Solvable potentials from below for a Coulomb-plus-quadratic potential in three dimensions

(a) A particle in three dimensions has H = −∇² + V with V = 4r² − 2/r (ħ²/2m = 1). E₀ < E₁ < … are its levels among radial states. Bound the first levels from below, each by its own solvable potential, and enclose the spacing E₁ − E₀.
(b) As in (a), with V = 4r² − 4/r.

Bounds are rounded outwards (lower ones down, upper ones up). Percentages and bounds on E₁ − E₀ come from the rounded numbers as printed.

(a) Here ∇²ψ = ψ″ + 2ψ′/r, with weight r².

By the min–max principle, V ≥ V₀ + C everywhere puts each level at least C above the matching level of V₀. The best V₀ can differ for each n.

Level n = 0. The Coulomb potential V₀ = −4/r has levels eₙ = −4/(n + 1)². Since
  r(V − V₀ − 19/4) = 4r³ − 19r/4 + 2 = (r − 5/8)²(4r + 39/8) + (1/8)(r − 7/8)² ≥ 0
min–max gives E₀ ≥ −4 + 19/4 = 3/4.

Level n = 1. The isotonic potential V₀ = 4r² − 2/(9r²) has levels eₙ = 2(4n + 7/3). Since
  r²(V − V₀ + 9/2) = 9r²/2 − 2r + 2/9 = (9/2)(r − 2/9)² ≥ 0
min–max gives E₁ ≥ 38/3 − 9/2 = 49/6.

Level n = 2. With the same comparison to V₀ = 4r² − 2/(9r²), min–max gives E₂ ≥ 62/3 − 9/2 = 97/6.

Upper bounds. The eigenvalues of H on any two-dimensional subspace, its Ritz values, lie above E₀ and E₁ in turn. Take φ = r e^(−3r) and the orthogonal χ = (r − 5/6)φ. Matrix elements are taken as (g, Hh) = ∫(g′h′ + Vgh). Averaging over the normalized φ², ⟨rⁿ⁺¹⟩/⟨rⁿ⟩ = (n + 5)/6, so ⟨1/r²⟩ = 3, ⟨1/r⟩ = 3/2, ⟨r⟩ = 5/6, ⟨r²⟩ = 5/6, ⟨r³⟩ = 35/36 and ⟨r⁴⟩ = 35/27. Then
  (φ, Hφ) = ⟨4r² + 9 − 8/r + 1/r²⟩ = 10/3 + 9 − 12 + 3 = 10/3
  (φ, Hχ) = ⟨4r³ − 10r²/3 + 9r − 37/2 + 26/(3r) − 5/(6r²)⟩ = 35/9 − 25/9 + 15/2 − 37/2 + 13 − 5/2 = 11/18
  (χ, Hχ) = ⟨4r⁴ − 20r³/3 + 106r²/9 − 29r + 343/12 − 80/(9r) + 25/(36r²)⟩ = 140/27 − 175/27 + 265/27 − 145/6 + 343/12 − 40/3 + 25/12 = 91/54
  ‖χ‖² = ⟨r² − 5r/3 + 25/36⟩ = 5/6 − 25/18 + 25/36 = 5/36
The Ritz values solve (E − 10/3)(E − 182/15) = 121/45, so E₀ ≤ 116/15 − √((22/5)² + 121/45) < 3.1 and E₁ ≤ 116/15 + √((22/5)² + 121/45) < 12.5.

So 0.7 ≤ E₀ ≤ 3.1 and 8.1 ≤ E₁ ≤ 12.5, which gives 5.0 ≤ E₁ − E₀ ≤ 11.8. Numerically (not certified) the levels are 2.45, 11.22 and 19.57, so the lower bounds 0.7, 8.1 and 16.1 miss by 20%, 36% and 40% of the first spacing.

(b) Level n = 0. The Coulomb potential V₀ = −5/r has levels eₙ = −25/(4(n + 1)²). Since
  r(V − V₀ − 3) = 4r³ − 3r + 1 = (r − 1/2)²(4r + 4) ≥ 0
min–max gives E₀ ≥ −25/4 + 3 = −13/4.

Level n = 1. The Coulomb potential V₀ = −10/r has levels eₙ = −25/(n + 1)². Since
  r(V − V₀ − 39/4) = 4r³ − 39r/4 + 6 = 4r(r − 3/4)² + 6(r − 1)² ≥ 0
min–max gives E₁ ≥ −25/4 + 39/4 = 7/2.

Level n = 2. The Coulomb potential V₀ = −16/r has levels eₙ = −64/(n + 1)². Since
  r(V − V₀ − 31/2) = 4r³ − 31r/2 + 12 = 4r(r − 1)² + 8(r − 39/32)² + 15/128 ≥ 0
min–max gives E₂ ≥ −64/9 + 31/2 = 151/18.

Upper bounds. Take φ = √r·e^(−3r) and the orthogonal χ = (r − 2/3)φ. Averaging over the normalized φ², ⟨rⁿ⁺¹⟩/⟨rⁿ⟩ = (n + 4)/6, so ⟨1/r²⟩ = 6, ⟨1/r⟩ = 2, ⟨r⟩ = 2/3, ⟨r²⟩ = 5/9, ⟨r³⟩ = 5/9 and ⟨r⁴⟩ = 35/54. Then
  (φ, Hφ) = ⟨4r² + 9 − 7/r + 1/(4r²)⟩ = 20/9 + 9 − 14 + 3/2 = −23/18
  (φ, Hχ) = ⟨4r³ − 8r²/3 + 9r − 16 + 65/(12r) − 1/(6r²)⟩ = 20/9 − 40/27 + 6 − 16 + 65/6 − 1 = 31/54
  (χ, Hχ) = ⟨4r⁴ − 16r³/3 + 97r²/9 − 25r + 235/12 − 37/(9r) + 1/(9r²)⟩ = 70/27 − 80/27 + 485/81 − 50/3 + 235/12 − 74/9 + 2/3 = 317/324
  ‖χ‖² = ⟨r² − 4r/3 + 4/9⟩ = 5/9 − 8/9 + 4/9 = 1/9
The Ritz values solve (E + 23/18)(E − 317/36) = 961/324, so E₀ ≤ 271/72 − √((121/24)² + 961/324) < −1.5 and E₁ ≤ 271/72 + √((121/24)² + 961/324) < 9.1.

So −3.3 ≤ E₀ ≤ −1.5 and 3.5 ≤ E₁ ≤ 9.1, which gives 5.0 ≤ E₁ − E₀ ≤ 12.4. Numerically (not certified) the levels are −2.05, 8.22 and 17.03, so the lower bounds −3.3, 3.5 and 8.3 miss by 12%, 46% and 85% of the first spacing.